Bounds without integrals for a Morse-like well

(a) A particle on the line has H = −d²/dx² + V with V = (1/2)e^(−4x) − e^(−2x) − 16e^(−x) (ħ²/2m = 1). E₀ is its lowest energy. Enclose E₀ between the extremes of local energies.
(b) As in (a), with V = e^(−4x) − e^(−2x) − 16e^(−x).
(c) As in (a), with V = 4e^(−4x) − e^(−2x) − 16e^(−x).

Bounds are rounded outwards (lower ones down, upper ones up). Gaps and percentages come from the rounded numbers as printed.

(a) Put y = e^(−x) > 0, so that y′ = −y and V = y⁴/2 − y² − 16y.

The positive function φ = exp(−∫W dx) has the local energy U = Hφ/φ = V + W′ − W². Barta's inequality gives E₀ ≥ inf U. If φ has finite energy, its energy is an average of U, so E₀ ≤ sup U too.

With W = by² + a, U = (1/2 − b²)y⁴ − (2ab + 2b + 1)y² − 16y − a², and inf U is largest near a = 2.64 and b = −0.707. For W = 13/5 − 7y²/10,
  W′ = 7y²/5 and W² = 49y⁴/100 − 91y²/25 + 169/25
  U = y⁴/100 + 101y²/25 − 16y − 169/25
  U + 45/2 = y⁴/100 + 101y²/25 − 16y + 787/50 = (y − 2)²(y²/100 + y/25 + 16/5) + (24/25)(y − 7/4)² ≥ 0
so E₀ ≥ −45/2 = −22.5.

The same form can make sup U small instead. For W = 9/2 − 7y²/6,
  W′ = 7y²/3 and W² = 49y⁴/36 − 21y²/2 + 81/4
  U = −31y⁴/36 + 71y²/6 − 16y − 81/4
  −18 − U = 31y⁴/36 − 71y²/6 + 16y + 9/4 = y(y − 11/5)²(31y/36 + 341/90) + (67/100)(y − 7/4)² + 61y/9000 + 317/1600 ≥ 0
so E₀ ≤ −18. Here W runs from −∞ to 9/2, so φ decays at both ends.

So −22.50 ≤ E₀ ≤ −18.00, a gap of 63% of the zero-point energy (7.20). Numerically (uncertified) E₀ ≈ −21.140. On the same scale the lower bound misses it by 19%, and the upper by 44%.

(b) Put y = e^(−x) > 0, so that y′ = −y and V = y⁴ − y² − 16y.

With W = by² + a, U = (1 − b²)y⁴ − (2ab + 2b + 1)y² − 16y − a², and inf U is largest near a = 2.20 and b = −1.00. For W = 2 − y²,
  W′ = 2y² and W² = y⁴ − 4y² + 4
  U = 5y² − 16y − 4
  U + 84/5 = 5y² − 16y + 64/5 = 5(y − 8/5)² ≥ 0
so E₀ ≥ −84/5 = −16.8.

The same form can make sup U small instead. For W = 11/3 − 5y²/3,
  W′ = 10y²/3 and W² = 25y⁴/9 − 110y²/9 + 121/9
  U = −16y⁴/9 + 131y²/9 − 16y − 121/9
  −66/5 − U = 16y⁴/9 − 131y²/9 + 16y + 11/45 = y(y − 5/3)²(16y/9 + 160/27) + (7/27)(y − 8/9)² + 433/10935 ≥ 0
so E₀ ≤ −66/5 = −13.2. Here W runs from −∞ to 11/3, so φ decays at both ends.

So −16.80 ≤ E₀ ≤ −13.20, a gap of 58% of the zero-point energy (6.19). Numerically (uncertified) E₀ ≈ −15.551. On the same scale the lower bound misses it by 20%, and the upper by 38%.

(c) Put y = e^(−x) > 0, so that y′ = −y and V = 4y⁴ − y² − 16y.

With W = by² + a, U = (4 − b²)y⁴ − (2ab + 2b + 1)y² − 16y − a², and inf U is largest near a = 1.53 and b = −2.00. For W = 3/2 − 2y²,
  W′ = 4y² and W² = 4y⁴ − 6y² + 9/4
  U = 9y² − 16y − 9/4
  U + 75/8 = 9y² − 16y + 57/8 = 9(y − 8/9)² + 1/72 ≥ 0
so E₀ ≥ −75/8 > −9.38.

The same form can make sup U small instead. For W = 13/5 − 16y²/5,
  W′ = 32y²/5 and W² = 256y⁴/25 − 416y²/25 + 169/25
  U = −156y⁴/25 + 551y²/25 − 16y − 169/25
  −33/5 − U = 156y⁴/25 − 551y²/25 + 16y + 4/25 = y(y − 11/10)²(156y/25 + 1716/125) + (382/625)(y − 1/2)² + y/3125 + 9/1250 ≥ 0
so E₀ ≤ −33/5 = −6.6. Here W runs from −∞ to 13/5, so φ decays at both ends.

With W = ky² + by + a, U = (4 − k²)y⁴ − 2bky³ − (2ak + b² + 2k + 1)y² − (2ab + b + 16)y − a², and inf U is largest near a = 2.74, b = −1.78 and k = −1.58. For W = −79y²/50 − 179y/100 + 11/4,
  W′ = 79y²/25 + 179y/100 and W² = 6241y⁴/2500 + 14141y³/2500 − 54859y²/10000 − 1969y/200 + 121/16
  U = 3759y⁴/2500 − 14141y³/2500 + 76459y²/10000 − 873y/200 − 121/16
  U + 423/50 = (y − 3/5)²[(3759/2500)(y − 269/210)² + 4903/328125] + 87y/312500 + 3079/781250 ≥ 0
so E₀ ≥ −423/50 = −8.46.

The same form can make sup U small instead. For W = −2y² − 5y/3 + 17/6,
  W′ = 4y² + 5y/3 and W² = 4y⁴ + 20y³/3 − 77y²/9 − 85y/9 + 289/36
  U = −20y³/3 + 104y²/9 − 44y/9 − 289/36
  −95/12 − U = 20y³/3 − 104y²/9 + 44y/9 + 1/9 = (20/3)y(y − 7/8)² + (1/9)(y − 1)² + y/144 ≥ 0
so E₀ ≤ −95/12 < −7.91. Here W runs from −∞ to 17/6, so φ decays at both ends.

So −8.46 ≤ E₀ ≤ −7.91, a gap of 12% of the zero-point energy (4.61). Numerically (uncertified) E₀ ≈ −8.429. On the same scale the lower bounds −9.38 and −8.46 miss it by 21% and 0.67%, and the upper bounds −6.60 and −7.91 by 40% and 11%.